Casimir inequalities for the spin-(2, ½, ½) Heisenberg diamond chain with bonds between its nodes

Each cell n ∈ ℤ has spins aₙ, bₙ and cₙ of lengths 2, ½ and ½ (ħ = 1), and

H = Σₙ [4 (aₙ·bₙ + aₙ·cₙ + bₙ·aₙ₊₁ + cₙ·aₙ₊₁) + 2 bₙ·cₙ + 3 aₙ·aₙ₊₁].

Bound the ground-state energy per cell, e, in exact rationals by adding angular momenta.

Bounds and percentage ranges are rounded outwards (lower ends down, upper ends up), but a fraction's decimal after ≈ is rounded to the nearest. The gap and percentages come from the printed bounds.

Averaged over n, let x = ⟨aₙ·bₙ + aₙ·cₙ + bₙ·aₙ₊₁ + cₙ·aₙ₊₁⟩/4, y = ⟨bₙ·cₙ⟩ and z = ⟨aₙ·aₙ₊₁⟩, so that e = 16x + 2y + 3z. A block here is two groups of spins, with one coupling inside each and one between them. The pairs in a group of total length A add up to [A(A + 1) − Σs(s + 1)]/2, and groups of lengths A ≥ B have a scalar product in [−B(A + 1), AB]. A block's lowest level, averaged over its images under the lattice's symmetries, is a linear inequality on the means, and a linear program combines these.

Single bonds give x ≥ −3/2, y ≥ −3/4 and z ≥ −6, so e ≥ −24 − 3/2 − 18 = −87/2 = −43.5.

Blocks of three spins:
- With b₁ + c₁ of length 0 or 1, a₁·(b₁ + c₁) + 3 b₁·c₁ is at least 0 − 9/4 = −9/4 or −3 + 3/4 = −9/4, so 2x + 3y ≥ −9/4 (the last optimum had −21/4).
- (a₁ + b₁ + a₂)² ≥ 3/4 (spin ½ or more) puts its three pairs' sum at or above (3/4 − 2×6 − 3/4)/2, so 2x + z ≥ −6 (was −9).
- With a₁ + a₂ of length 0, 1, 2, 3 or 4, 4 b₁·(a₁ + a₂) + a₁·a₂ is at least −6, −9, −9, −8 or −6, so 8x + z ≥ −9 (was −18).
Then e = (2/3)(2x + 3y) + (14/9)(2x + z) + (13/9)(8x + z) ≥ −3/2 − 28/3 − 13 = −143/6 ≈ −23.8333. An optimal point is x = −1/2, y = −5/12, z = −5.

Blocks of four spins:
- With a₁ + c₁ + a₂ of length ½, 3/2, 5/2, 7/2 or 9/2, 3 b₁·(a₁ + c₁ + a₂) + a₁·c₁ + a₁·a₂ + c₁·a₂ is at least −33/4, −33/4, −29/4, −21/4 or −9/4, so 8x + 3y + z ≥ −33/4 (was −41/4).
Then e = (2/3)(8x + 3y + z) + (4/3)(2x + z) + (8x + z) ≥ −11/2 − 8 − 9 = −45/2 = −22.5. An optimal point is x = −1/2, y = 1/4, z = −5. Such blocks of five or six gain nothing in x, y and z alone.

Bring in the uncoupled p = ⟨aₙ·bₙ₊₁ + aₙ·cₙ₊₁ + bₙ·aₙ₊₂ + cₙ·aₙ₊₂⟩/4 and q = ⟨aₙ·aₙ₊₂⟩, which must cancel in the end:
- With a₁ + b₁ + c₁ + a₃ of length 0, 1, 2, 3, 4 or 5, 2 a₂·(a₁ + b₁ + c₁ + a₃) + a₁·b₁ + a₁·c₁ + a₁·a₃ + b₁·c₁ + b₁·a₃ + c₁·a₃ is at least −27/4, −47/4, −63/4, −67/4, −67/4 or −63/4, so 6x + y + 4z + 2p + q ≥ −67/4.
- With a₁ + b₁ + c₁ of length 1, 2 or 3, −a₃·(a₁ + b₁ + c₁) + a₁·b₁ + a₁·c₁ + b₁·c₁ is at least −2 − 11/4 = −19/4, −4 − 3/4 = −19/4 or −6 + 9/4 = −15/4, so 2x + y − 2p − q ≥ −19/4.
Then e = (4/9)(8x + 3y + z) + (1/3)(6x + y + 4z + 2p + q) + (1/3)(2x + y − 2p − q) + (11/9)(8x + z) ≥ −11/3 − 67/12 − 19/12 − 11 = −131/6 ≈ −21.8333. An optimal point is x = −7/12, y = 1/4, z = −13/3, p = 47/120, q = 61/20.

Bring in the uncoupled r = ⟨bₙ·cₙ₊₁ + cₙ·bₙ₊₁⟩/2 and t = ⟨bₙ·bₙ₊₁ + cₙ·cₙ₊₁⟩/2, which must cancel in the end:
- Of the 12 choices of length for a₁ + b₁ + c₁ + a₃ and a₂ + b₂, 10 (a₂ + b₂)·(a₁ + b₁ + c₁ + a₃) + 5 (a₁·b₁ + a₁·c₁ + a₁·a₃ + b₁·c₁ + b₁·a₃ + c₁·a₃) + 18 a₂·b₂ is least at (2, 3/2), (3, 3/2), (4, 5/2) and (5, 5/2), the first giving −45 − 75/4 − 27 = −363/4, so 58x + 5y + 20z + 20p + 5q + 10r + 10t ≥ −363/4.
- With a₁ + b₁ + c₁ and b₂ + c₂ + a₃ of lengths (1, 1), (1, 2), (1, 3), (2, 1), (2, 2), (2, 3), (3, 1), (3, 2) or (3, 3), −5 (a₁ + b₁ + c₁)·(b₂ + c₂ + a₃) + 3 (a₁·b₁ + a₁·c₁ + b₁·c₁) + 5 (b₂·c₂ + b₂·a₃ + c₂·a₃) is at least −27, −22, −12, −26, −26, −21, −22, −27 or −27, so 16x + 8y − 20p − 5q − 10r − 10t ≥ −27.
Then e = (34/129)(8x + 3y + z) + (4/43)(58x + 5y + 20z + 20p + 5q + 10r + 10t) + (4/43)(16x + 8y − 20p − 5q − 10r − 10t) + (113/129)(8x + z) ≥ −187/86 − 363/43 − 108/43 − 339/43 = −1807/86 ≈ −21.0116. An optimal point is x = −59/86, y = 1/4, z = −151/43, p = 1, q = 34/215, r = −119/860, t = −119/860.

All two-group blocks of up to six among seven consecutive spins (ordered a₁, b₁, c₁, a₂, …), with 9 unknowns, stay at −1807/86. The uncoupled p, q, r and t were picked with hindsight, by trying subsets of the means in this program's certificate.

From above, take products of blocks in which two groups at full length are coupled to their least total spin. The projection theorem gives the moments, and a bond between blocks has their product. Periods of 1, 2 and 3 cells were searched.
- Single spins, repeated every two cells: point a₁, c₁, b₂ up and b₁, a₂, c₂ down. Then x = (−4×1 + 4×1)/8 = 0, y = −1/4 and z = −4, so e ≤ −25/2 = −12.5.
- Pairs, repeated every two cells: couple a₁ with b₁ to total spin 3/2, pointing up, so that ⟨a₁·b₁⟩ = −3/2, ⟨aᶻ₁⟩ = 9/5 and ⟨bᶻ₁⟩ = −3/10; likewise a₂ with c₁, pointing down; couple b₂ with c₂ to a singlet, so that ⟨b₂·c₂⟩ = −3/4. Then x = (−2×3/2 + 4×0 + 2×27/50)/8 = −6/25, y = (−9/100 − 3/4)/2 = −21/50 and z = −81/25, so e ≤ −72/5 = −14.4.
- Up to four spins, repeated every two cells: couple a₂ with c₁ + b₂ (spin 1) to total spin 1, pointing down, so that, for example, ⟨c₁·a₂⟩ = −3/2, ⟨aᶻ₂⟩ = −3/2 and ⟨cᶻ₁⟩ = 1/4; likewise a₃ with c₂ + b₃, pointing up. Then x = (−4×3/2 + 4×3/8)/8 = −9/16, y = −1/16 and z = −9/4, so e ≤ −127/8 = −15.875.

Numerically, locally translation-invariant density matrices on 8 spins certify e ≥ −19.143 (1 s for the best cluster tried), and a matrix-product state of bond dimension 32 certifies e ≤ −18.895 (2 s). The gap between the rational bounds −1807/86 and −127/8 is 5.14, about 27% of |e| ≈ 18.895. By the numerical bounds, the rational lower bound's own error is 36 to 42% of that gap.

The matrix-product state has x = −0.66167, y = 0.24994, z = −2.93637, p = 0.29664, q = 1.36680, r = 0.02857 and t = 0.02857 (uncertified). Its excess over −1807/86 is the sum of each inequality's slack times its multiplier:

inequality | slack | multiplier | product
8x + 3y + z ≥ −33/4 | 0.77009 | 34/129 | 0.2030
58x + 5y + 20z + 20p + 5q + 10r + 10t ≥ −363/4 | 8.23364 | 4/43 | 0.7659
16x + 8y − 20p − 5q − 10r − 10t ≥ −27 | 5.07460 | 4/43 | 0.4721
8x + z ≥ −9 | 0.77027 | 113/129 | 0.6747

These products, from the rounded means, add up to 2.1157.

With coupling J on the z bonds, e = 16x + 2y + Jz. Keep to coupled pairs. Other blocks then matter too, and give x ≥ −5/4, 16x + z ≥ −16, 4x + 5y ≥ −15/4, 16x + 7y + z ≥ −57/4, 12x + z ≥ −12, 12x + 6y + z ≥ −21/2 and z ≥ −5.

J | optimal x, y, z | e ≥
0 to 1 | −5/4, 1/4, 4 | −39/2 + 4J
1 to 4/3 | −1, 1/4, 0 | −31/2
4/3 to 2 | −3/4, 1/4, −3 | −23/2 − 3J
2 to 16 | −1/2, 1/4, −5 | −15/2 − 5J